The dipole moment μ_z of dichlorosilane from energy bounds alone

Dichlorosilane, Cl₂H₂Si, has the SMILES Cl[SiH2]Cl, whose order numbers its heavy atoms. The conformer taken has these (x, y, z) in Å and their images under x → −x and y → −y: Cl1 (0, −1.66, 1.02), Si2 (0, 0, −0.15), H on Si2 (−1.24, 0, −0.95). Ĥ is the Coulomb Hamiltonian of 8 electrons (42 more are frozen) in 8 orbitals: 11a₁² 2a₂² 8b₂² 4b₁² of Hartree–Fock (RHF) in cc-pVDZ, and the span of their 4 most occupied MP2 natural virtuals. Its rounded integrals define a finite-basis problem, not the continuum one. Energies are in mEh, with totals counted from E(RHF) = −1209.200 Eh. The Fock levels are 11a₁ −482, 2a₂ −482, 8b₂ −465, 4b₁ −453, 12a₁ 953, 5b₁ 954, 3a₂ 956 and 9b₂ 957. Percentages are uncertified weights of vectors in excitations i → a of the RHF determinant (only the largest are listed).

ψ is the lowest of 468 ¹A₁ states (in C₂v), and A is the dipole moment μ_z, Σqz over all charges q, about the centre of nuclear charge (in D). Operators are projected on these states. Enclose ⟨A⟩ in ψ from the concavity of the lowest energy of Ĥ + λA, using a sharp floor under the second level and these trial states, found anew at each λ in fixed orbitals: Ritz vectors in the Hartree–Fock determinant's Krylov spaces. Bounds are rounded outwards. Widths are taken from the printed bounds; other table entries, intermediate steps and diagnostics use unrounded values.

As exceptions, the worked example's bounds on ⟨A⟩, its δ, each λ* and ratios quoted in the text come from the printed numbers. The Ritz bound U is rounded up, and Temple's L down.

Shell by shell, RHF gives 3.489 (frozen electrons) − 2×0.540 (11a₁) − 2×1.752 (2a₂) − 2×1.655 (8b₂) + 2×1.408 (4b₁) ≈ −1.59. A's spectrum lies between A₋ = −20.5 and A₊ = 6.8. With ψ as a trial state, the lowest ¹A₁ level of Ĥ + λ(A + 1.6) obeys E₀(λ) ≤ E₀(0) + λ(⟨A⟩ + 1.6). So ⟨A⟩ is enclosed by a Ritz bound U ≥ E₀(0) and Temple's L = E − σ²/(β − E) ≤ E₀(±λ), where E and σ are a trial state's mean energy and spread. β is the second level (at λ = 0, 28% 8b₂ → 9b₂) rounded down, and is proved by an untimed Cholesky factorization after lifting the lowest state. λ is in mEh per D.

Krylov 4 (4 functions) has U = −33.3066. At λ = 1, L = −33.34164 − 3.7062²/(1012 + 33.34164) ≈ −33.3548, so ⟨A⟩ ≥ −1.6 + (−33.3548 + 33.3066)/1 ≈ −1.649. At λ = −1, L = −33.29448 − 3.4938²/(1014 + 33.29448) ≈ −33.3062, so ⟨A⟩ ≤ −1.6 + (−33.3066 + 33.3062)/1 ≈ −1.600.
λ | E | σ | β | L | ⟨A⟩
−5 | −33.4763 | 6.62 | 1018 | −33.5180 | ≤ −1.557
−2 | −33.3051 | 3.98 | 1015 | −33.3203 | ≤ −1.593
−1 | −33.2945 | 3.49 | 1014 | −33.3062 | ≤ −1.600
−0.5 | −33.2977 | 3.39 | 1013 | −33.3088 | ≤ −1.595
−0.2 | −33.3024 | 3.38 | 1013 | −33.3134 | ≤ −1.566
0 | −33.3066 | 3.39 | 1013 | −33.3177 | –
0.2 | −33.3118 | 3.43 | 1013 | −33.3231 | ≥ −1.683
0.5 | −33.3213 | 3.50 | 1012 | −33.3331 | ≥ −1.653
1 | −33.3416 | 3.71 | 1012 | −33.3548 | ≥ −1.649
2 | −33.3997 | 4.35 | 1010 | −33.4179 | ≥ −1.656
5 | −33.7158 | 7.06 | 1006 | −33.7637 | ≥ −1.692

Summed over excited states, the uncertified curvature −E₀″(0) is χ = 2×3.68²/1196 (32% 4b₁ → 5b₁) + 2×0.806²/1272 (57% 2a₂ → 3a₂) + … ≈ 0.0240. If the uncertainty δ = U − L(0) = 0.0111 and χ stayed constant, ±λ would give a width of 2δ/λ + χλ, which is least, 0.046, at λ* = √(0.0222/0.0240) ≈ 0.96. Of the actual 0.049, rounding aside, about 50% comes from curvature, 38% from the errors of L and the rest from the error of U.

For each trial space, trying round λ in a range set by λ*, the excitation gap and A's spread, and with the width in units of 0.0338, the distance from RHF's −1.5901 to the uncertified true −1.6239:
trial | dimension | ms each | δ | λ* | best λ tried | lower | upper | width
RHF | 1 | <0.1 | 79 | 81 | ±50 | −4.4 | 0.8 | 150
Krylov 2 | 2 | 0.4 | 1.6 | 12 | ±10 | −1.92 | −1.33 | 17
Krylov 4 | 4 | 0.6 | 0.011 | 0.96 | ±1 | −1.649 | −1.600 | 1.4
Krylov 6 | 6 | 0.8 | 0.00010 | 0.091 | ±0.1 | −1.6262 | −1.6216 | 0.14

From Krylov 4 to Krylov 6, δ shrinks 110-fold and the width 11-fold. The RHF value, −1.59013, is first excluded by Krylov 4, and Krylov 6 proves that correlation in this space lowers ⟨A⟩ by 0.0314 to 0.0361 D. ⟨A⟩ is negative, as Krylov 2 is the first to prove. Of the uncertified shift, −0.0338, changes of occupation (chiefly 2a₂ −0.009, 8b₂ −0.007, 12a₁ +0.007, 3a₂ +0.007 and 9b₂ +0.007) supply −0.0310. The other −0.0028 is off-diagonal, A_pq times the density matrix, with its largest terms from 8b₂–9b₂ (2×1.50×(−0.000701) ≈ −0.0021), 2a₂–3a₂ (2×1.59×(−0.000279) ≈ −0.00089) and 4b₁–5b₁ (2×1.23×0.000166 ≈ 0.00041).